Bounds on the charge dispersion of a superconducting island with Josephson energy −8 cos φ − 5 cos 4φ

A superconducting island has H = 4(n − g)² + V in units of its charging energy e²/2C, with V = −8 cos φ − 5 cos 4φ. The phase φ has period 2π, and n = −i d/dφ counts Cooper pairs, with no cut-off. The offset charge is g. Bound the charge dispersion, Δ, which is the ground energy at g = ½ minus that at g = 0.

Bounds, including derived ones, are rounded outwards (lower ones down, upper ones up). The relative width of Δ's interval comes from the printed numbers.

Gauging g away makes ψ periodic at g = 0 and antiperiodic at g = ½. Let E₀ be the lowest periodic level, and E₊ and E₋ the lowest even and odd antiperiodic ones, so that Δ = min(E₊, E₋) − E₀. In z = cos φ, V = −40z⁴ + 40z² − 8z − 5. Each of these states has the sign of a known function G, so μₜ = ∫zᵗ Gψ dφ are moments of a positive measure (Handy and Bessis). Write (H − E)Gh = GR, with primes for d/dz. Then ∫GRψ = 0 for h = zᵗ is their recursion, and their Hankel minors are nonnegative.
For E₀, with G = 1 and μ₀ = 1:
  R = (4z² − 4)h″ + 4zh′ + (−40z⁴ + 40z² − 8z − 5 − E)h
  −40μₜ₊₄ + 40μₜ₊₂ − 8μₜ₊₁ + [(4t² − 5) − E]μₜ − 4t(t − 1)μₜ₋₂ = 0
  μ₄ = −0.125 − 0.025E − 0.2μ₁ + μ₂
  μ₅ = −0.025μ₁ − 0.025Eμ₁ − 0.2μ₂ + μ₃
  μ₆ = −0.325 − 0.025E − 0.2μ₁ + 1.275μ₂ − 0.025Eμ₂ − 0.2μ₃
  μ₂μ₄ − μ₃² = −0.125μ₂ − 0.025Eμ₂ − 0.2μ₁μ₂ + μ₂² − μ₃² ≥ 0
For E₊, with G = cos(φ/2) and μ₀ = 1:
  R = (4z² − 4)h″ + (8z − 4)h′ + (−40z⁴ + 40z² − 8z − 4 − E)h
  −40μₜ₊₄ + 40μₜ₊₂ − 8μₜ₊₁ + [4(t² + t − 1) − E]μₜ − 4tμₜ₋₁ − 4t(t − 1)μₜ₋₂ = 0
  μ₄ = −0.1 − 0.025E − 0.2μ₁ + μ₂
  μ₅ = −0.1 + 0.1μ₁ − 0.025Eμ₁ − 0.2μ₂ + μ₃
  μ₆ = −0.3 − 0.025E − 0.4μ₁ + 1.5μ₂ − 0.025Eμ₂ − 0.2μ₃
  μ₂μ₄ − μ₃² = −0.1μ₂ − 0.025Eμ₂ − 0.2μ₁μ₂ + μ₂² − μ₃² ≥ 0
For E₋, with G = sin(φ/2) and μ₀ = 1:
  R = (4z² − 4)h″ + (8z + 4)h′ + (−40z⁴ + 40z² − 8z − 4 − E)h
  −40μₜ₊₄ + 40μₜ₊₂ − 8μₜ₊₁ + [4(t² + t − 1) − E]μₜ + 4tμₜ₋₁ − 4t(t − 1)μₜ₋₂ = 0
  μ₄ = −0.1 − 0.025E − 0.2μ₁ + μ₂
  μ₅ = 0.1 + 0.1μ₁ − 0.025Eμ₁ − 0.2μ₂ + μ₃
  μ₆ = −0.3 − 0.025E + 1.5μ₂ − 0.025Eμ₂ − 0.2μ₃
  μ₂μ₄ − μ₃² = −0.1μ₂ − 0.025Eμ₂ − 0.2μ₁μ₂ + μ₂² − μ₃² ≥ 0

An h with R > 0 contradicts this, and so excludes E. For G = 1 and E = −4.2,
  h = −z⁶ − 3z⁵ − 2z⁴ + z³ − 6z − 4.5
  h′ = −6z⁵ − 15z⁴ − 8z³ + 3z² − 6
  h″ = −30z⁴ − 60z³ − 24z² + 6z
  R = 40z¹⁰ + 120z⁹ + 40z⁸ − 152z⁷ − 199.2z⁶ − 1.6z⁵ + 165.6z⁴ + 35.2z³ − 36z² − 7.2z + 3.6
R is positive for −1 < z < 1, with minimum 0.21 at z ≈ 0.342. Here h changes sign at z ≈ −0.876. Kept only where h < 0, so that hR < 0, the test function is a trial state of energy below E, so E₀ < −4.2.
For G = cos(φ/2) and E = −5.7,
  h = z⁴ − 0.5z² + 0.3z + 1.25
  h′ = 4z³ − z + 0.3
  h″ = 12z² − 1
  R = −40z⁸ + 60z⁶ − 20z⁵ + 11.7z⁴ − 13.25z² − 3.09z + 4.925
R is positive for −1 < z < 1. As h > 0 too, the local energy E + R/h exceeds E, and E₊ > −5.7 (Barta).
The table has the best bounds found as more moments are used, each with an exactly checked h. Diagonalization guides the search for E.

moments up to | E₀ | E₊ | E₋ | Δ | seconds
z⁴ | [−13.1, 10.9] | [−12.1, 12.0] | [−12.1, 11.9] | ≤ 25 | 0.1
z⁶ | [−9.6, 1.1] | [−9.2, 0.9] | [−2.7, 6.8] | ≤ 10.5 | 0.1
z⁸ | [−6.0, −2.0] | [−5.4, −3.1] | [0.3, 4.1] | ≤ 2.9 | 0.1
z¹⁰ | [−4.83, −4.32] | [−4.74, −4.36] | [2.19, 2.51] | ≤ 0.47 | 0.1
z¹² | [−4.619, −4.538] | [−4.576, −4.541] | [2.304, 2.385] | ≤ 0.078 | 0.2
z¹⁶ | [−4.57940, −4.57880] | [−4.56010, −4.55987] | [2.34830, 2.34886] | [0.01870, 0.01953] | 0.3
z²⁰ | [−4.5791012, −4.5790989] | [−4.55998873, −4.55998799] | [2.3485968, 2.3485987] | [0.01911017, 0.01911321] | 0.4

The last interval for Δ has a width of 1.6×10⁻⁴ times its midpoint. At g = ½ the ground state is even about φ = 0 in this gauge, and the first excitation energy lies in [6.90858479, 6.90858743].

The same method gives Δ as the capacitance is scaled, with V and the unit of energy kept.

factor | Δ
0.5 | [0.24210, 0.24229]
1 | [0.01911017, 0.01911321]
2 | [0.000412221, 0.000412303]
3 | [0.0000176184, 0.0000176198]